The monomer–dimer gas on a three-dimensional net with coordination 2, 3, 4 and 5

The infinite net has sites A, B, C and D in each cell (r₁,r₂,r₃). The bonds are A–B, A–D(0,0,−1), B–C(0,−1,0), B–D, B–D(1,0,0), C–D, C–D(1,0,0) and their translates, where a bare letter means cell 0. Dimers cover bonds, no two sharing a site, with activity z = 1. Bound the pressure p = lim (ln Z)/N per site.

Bounds are rounded outwards (lower ones down, upper ones up). Gaps and percentages come from the printed numbers.

By Heilmann–Lieb the matching polynomial's roots are real, with squares x ≤ 4(5 − 1) = 16. So p is the mean of g(x) = ½ ln(1 + x), whose derivatives alternate in sign. By Godsil, ⟨xᵏ⟩ counts closed walks of length 2k on the tree of self-avoiding paths.

From A, the paths of 1, 2, … steps number 2, 7, 20, 52, 136, and the closed walks of 2, 4, … steps 2, 2² + 3 + 4 = 11, 2³ + 2×2×7 + 3² + 4² + 20 = 81, then 674 and 5981.
From B, the paths of 1, 2, … steps number 4, 11, 28, 74, 196, and the closed walks of 2, 4, … steps 4, 4² + 1 + 2 + 2×4 = 27, 4³ + 2×4×11 + 1² + 2² + 2×4² + 28 = 217, then 1888 and 17185.
From C, the paths of 1, 2, … steps number 3, 11, 27, 66, 184, and the closed walks of 2, 4, … steps 3, 3² + 3 + 2×4 = 20, 3³ + 2×3×11 + 3² + 2×4² + 27 = 161, then 1405 and 12826.
From D, the paths of 1, 2, … steps number 5, 11, 31, 82, 200, and the closed walks of 2, 4, … steps 5, 5² + 1 + 2×3 + 2×2 = 36, 5³ + 2×5×11 + 1² + 2×3² + 2×2² + 31 = 293, then 2551 and 23182.
With one ring of 4 bonds per cell, the mean first departs from that on the tree of all non-reversing paths at k = 4: 3263/2 − 8×1/4 = 3259/2.

For k = 0, 1, …, the moments mₖ = ⟨xᵏ⟩ begin 1, 7/2, 47/2, 188, 3259/2, 29587/2, 138466, 2649171/2. The means of (16 − x)xᵏ begin 25/2, 65/2, 188, 2757/2, 22557/2, 98230.

A Gauss, Radau or Lobatto rule replaces the spectrum by a few weighted nodes with the same moments up to order K, fixing none, one or both ends of x's range as nodes. The others are the roots of a polynomial that is orthogonal under the weight which vanishes at those ends. The rule integrates a Hermite interpolant of g, whose remainder has one sign, so rules with a node at 0 give lower bounds and the others upper bounds.
K = 1: Lobatto gives (25/32) g(0) + (7/32) g(16), so p ≥ 0.309.
   Gauss gives g(7/2), so p ≤ 0.753.
K = 2: Radau gives (45/94) g(0) + (49/94) g(47/7), so p ≥ 0.532.
   Radau gives (125/134) g(13/5) + (9/134) g(16) ≈ 0.5975 + 0.0951, so p ≤ 0.693.
K = 3: Lobatto gives 0.4301 g(0) + 0.5500 g(376/65) + 0.01991 g(16) ≈ 0 + 0.5265 + 0.0282, so p ≥ 0.554.
   Gauss, from the roots of 5x² − 47x + 47, gives 0.6684 g((47 − 3√141)/10) + 0.3316 g((47 + 3√141)/10) ≈ 0.254 + 0.369, so p ≤ 0.623.
K = 4: Radau, from the roots of 423x² − 5141x + 11797, gives 0.31737 g(0) + 0.44912 g(3.0703) + 0.23351 g(9.0833) ≈ 0 + 0.315 + 0.270, so p ≥ 0.585.
   Radau, from the roots of 5175x² − 44485x + 37829, gives 0.6266 g(0.9569) + 0.36762 g(7.6392) + 0.005752 g(16) ≈ 0.2103 + 0.3964 + 0.0081, so p ≤ 0.615.
K = 5: Lobatto, from the roots of 37829x² − 429573x + 880383, gives 0.2950 g(0) + 0.4385 g(2.684) + 0.2648 g(8.672) + 0.001663 g(16) ≈ 0 + 0.286 + 0.300 + 0.002, so p ≥ 0.588.
   Gauss, from the roots of 3744x³ − 55953x² + 202643x − 98227, gives 0.50244 g(0.5714) + 0.32454 g(4.792) + 0.17302 g(9.582) ≈ 0.114 + 0.285 + 0.204, so p ≤ 0.603.
K = 6: Radau, from the roots of 98227x³ − 1740946x² + 8634118x − 10189949, gives 0.2371 g(0) + 0.37814 g(1.7171) + 0.252305 g(6.09588) + 0.13245 g(9.9107) ≈ 0 + 0.18899 + 0.24720 + 0.15826, so p ≥ 0.5944.
   Radau, from the roots of 4155517x³ − 58763454x² + 196209034x − 84611555, gives 0.47675 g(0.50484) + 0.32440 g(4.3373) + 0.19837 g(9.299) + 0.00048012 g(16) ≈ 0.09742 + 0.27164 + 0.23130 + 0.00068, so p ≤ 0.6011.

Gaps are relative to the last row's midpoint, p ≈ 0.597, and some odd K are skipped.
K | p ≥ | p ≤ | gap/p
6 | 0.5944 | 0.6011 | 1.1%
7 | 0.5951 | 0.5984 | 0.55%
8 | 0.5964 | 0.5981 | 0.28%
10 | 0.59686 | 0.59727 | 0.069%
12 | 0.59698 | 0.59709 | 0.018%
14 | 0.597014 | 0.597042 | 0.0047%
15 | 0.597017 | 0.597031 | 0.0023%
These rules and 15 exact moments took 0.9 s. The Mayer series begins 7/4 − 47/8 + 94/3 − 3259/16 ≈ −176.5, with growing terms. At K = 8, knowing only x ≤ 32 gives p ≤ 0.5983, and having no ceiling p ≤ 0.5984, which multiply the gap by 1.1 and 1.2.

The covered share of the sites is ρ = ⟨zx/(1 + zx)⟩. Its derivatives in x alternate too, and the rules without the top node are Padé approximants. These are the first few.
ρ ≤ 7z/(2 + 7z) ≤ 0.7778
ρ ≥ 49z/(14 + 94z) ≥ 0.4537
ρ ≤ (35z + 94z²)/(10 + 94z + 94z²) ≤ 0.6516
ρ ≥ (2961z + 16106z²)/(846 + 10282z + 23594z²) ≥ 0.5491
ρ ≤ (26208z + 215703z² + 196454z³)/(7488 + 111906z + 405286z² + 196454z³) ≤ 0.6079
K = 15 gives 0.58701 ≤ ρ ≤ 0.58715. The Bethe approximation, which ignores rings, gives p ≈ 0.59689, and that lies 0.021% of p below the lower bound.